Ising complete graph of seven spins with a staggered mode

With Pauli matrices X, Y, Z, and no cut-off on the quanta, whose energy is the unit,
H = h + a†a + gV(a + a†), g = 0.2,
h = 0.25(X₁ + X₂ + X₃ + X₄ + X₅ + X₆ + X₇) + 0.5(Z₁Z₂ + Z₁Z₃ + Z₁Z₄ + Z₁Z₅ + Z₁Z₆ + Z₁Z₇ + Z₂Z₃ + Z₂Z₄ + Z₂Z₅ + Z₂Z₆ + Z₂Z₇ + Z₃Z₄ + Z₃Z₅ + Z₃Z₆ + Z₃Z₇ + Z₄Z₅ + Z₄Z₆ + Z₄Z₇ + Z₅Z₆ + Z₅Z₇ + Z₆Z₇),
V = Z₁ − Z₂ − Z₃ − Z₄ − Z₅ − Z₆ − Z₇.
Enclose the lowest energy E.

Bounds are rounded outwards (lower ones down, upper ones up). Gaps come from the printed numbers.

h has the lowest level −2.794. With |A|² = A†A, dropping |a + gV|² leaves h − 0.04V² ≥ −3.009, where
V² = 7 − 2(Z₁Z₂ + Z₁Z₃ + Z₁Z₄ + Z₁Z₅ + Z₁Z₆ + Z₁Z₇ − Z₂Z₃ − Z₂Z₄ − Z₂Z₅ − Z₂Z₆ − Z₂Z₇ − Z₃Z₄ − Z₃Z₅ − Z₃Z₆ − Z₃Z₇ − Z₄Z₅ − Z₄Z₆ − Z₄Z₇ − Z₅Z₆ − Z₅Z₇ − Z₆Z₇).
The bound ignores the commutators
C = [h, V] = −0.5i(Y₁ − Y₂ − Y₃ − Y₄ − Y₅ − Y₆ − Y₇),
D = [V, C] = −X₁ − X₂ − X₃ − X₄ − X₅ − X₆ − X₇,
C†C = 1.75 − 0.5(Y₁Y₂ + Y₁Y₃ + Y₁Y₄ + Y₁Y₅ + Y₁Y₆ + Y₁Y₇ − Y₂Y₃ − Y₂Y₄ − Y₂Y₅ − Y₂Y₆ − Y₂Y₇ − Y₃Y₄ − Y₃Y₅ − Y₃Y₆ − Y₃Y₇ − Y₄Y₅ − Y₄Y₆ − Y₄Y₇ − Y₅Y₆ − Y₅Y₇ − Y₆Y₇).

Eigenstates have ⟨[H, Va]⟩ = ⟨(C − V)a − gV²⟩ = 0. Adding cg times this and its adjoint turns the square into |a + g(1 − c)V − gcC|², and leaves h − g²[(1 + c²)V² − c(1 − c)D + c²C†C]. Its lowest level, a lower bound on E for any c, is at least −2.992 at c = 0.1, −2.987 at 0.15, −2.986 at 0.2, −2.988 at 0.25 and −2.992 at 0.3 (near the best of eleven values tried, 70 ms in all). For c = 0.2 the operator is
h − 0.0416V² + 0.0064D − 0.0016C†C = −0.294 + 0.2436(X₁ + X₂ + X₃ + X₄ + X₅ + X₆ + X₇) + 0.0008(Y₁Y₂ + Y₁Y₃ + Y₁Y₄ + Y₁Y₅ + Y₁Y₆ + Y₁Y₇ − Y₂Y₃ − Y₂Y₄ − Y₂Y₅ − Y₂Y₆ − Y₂Y₇ − Y₃Y₄ − Y₃Y₅ − Y₃Y₆ − Y₃Y₇ − Y₄Y₅ − Y₄Y₆ − Y₄Y₇ − Y₅Y₆ − Y₅Y₇ − Y₆Y₇) + 0.5832(Z₁Z₂ + Z₁Z₃ + Z₁Z₄ + Z₁Z₅ + Z₁Z₆ + Z₁Z₇) + 0.4168(Z₂Z₃ + Z₂Z₄ + Z₂Z₅ + Z₂Z₆ + Z₂Z₇ + Z₃Z₄ + Z₃Z₅ + Z₃Z₆ + Z₃Z₇ + Z₄Z₅ + Z₄Z₆ + Z₄Z₇ + Z₅Z₆ + Z₅Z₇ + Z₆Z₇).

The adiabatic bound works with the coordinate q = (a + a†)/2 instead. The zero-point energy of an oscillator of frequency κ gives a†a ≥ (1 − κ²)q² − (1 − κ)/2, and what is left can be minimized at each q. The lowest level of h + 0.4qV is concave in q, so it lies above its chords, and its slope is at most 2.8 in size. At q = 0, ±0.2, …, ±1.6 it is at least −2.794, −2.856, −2.994, −3.165, −3.356, −3.562, −3.782, −4.013, −4.256. With κ = 0.55 the worst piece is −2.592 − 0.955q + 0.6975q² − 0.225, at q ≈ 0.685, so E ≥ −3.144. A finer and wider grid gives −3.142 at κ = 0.55, and a coherent state at q = 0.4 gives E ≤ −2.833.

Ritz gives −2.916 with 1 quantum, −2.9393 with 2 and −2.943536 with 4. From below, E ≥ x if every 128×128 pivot Fₙ = h + n − x − (n + 1)g²VFₙ₊₁⁻¹V is positive, where a completed square shows Fₙ ≥ n/2 for large n. With that and Ritz at 19 quanta, E is in [−2.9435954, −2.9435953] (0.3 s). Relative to the shift from h's level (≈ 0.150) the gaps are 44% (square), 28% (commutator) and 132% (adiabatic).

uncertified means | h | V² | D | C†C
lowest level at c = 0 | −2.76 | 6.12 | 5.89 | 2.83
at c = 0.2 | −2.76 | 6.17 | 5.87 | 2.83
Ritz state, with ⟨a†a⟩ ≈ 0.14 | −2.73 | 6.02 | 5.67 | 3.34

As g varies, with the lower bounds on the left:
g | square | commutator (c) | adiabatic (κ) | E | coherent state
0.05 | −2.806 | −2.805 (0.2) | −2.821 (0.95) | [−2.802, −2.801] | −2.793
0.1 | −2.843 | −2.837 (0.2) | −2.894 (0.82) | [−2.827, −2.826] | −2.793
0.15 | −2.908 | −2.895 (0.2) | −3.001 (0.7) | [−2.872, −2.871] | −2.793
0.2 | −3.009 | −2.986 (0.2) | −3.142 (0.55) | [−2.944, −2.943] | −2.833
0.3 | −3.384 | −3.342 (0.15) | −3.572 (0.25) | [−3.244, −3.243] | −3.143
0.4 | −4.423 | −4.397 (0.1) | −4.630 (0.05) | [−4.250, −4.249] | −4.143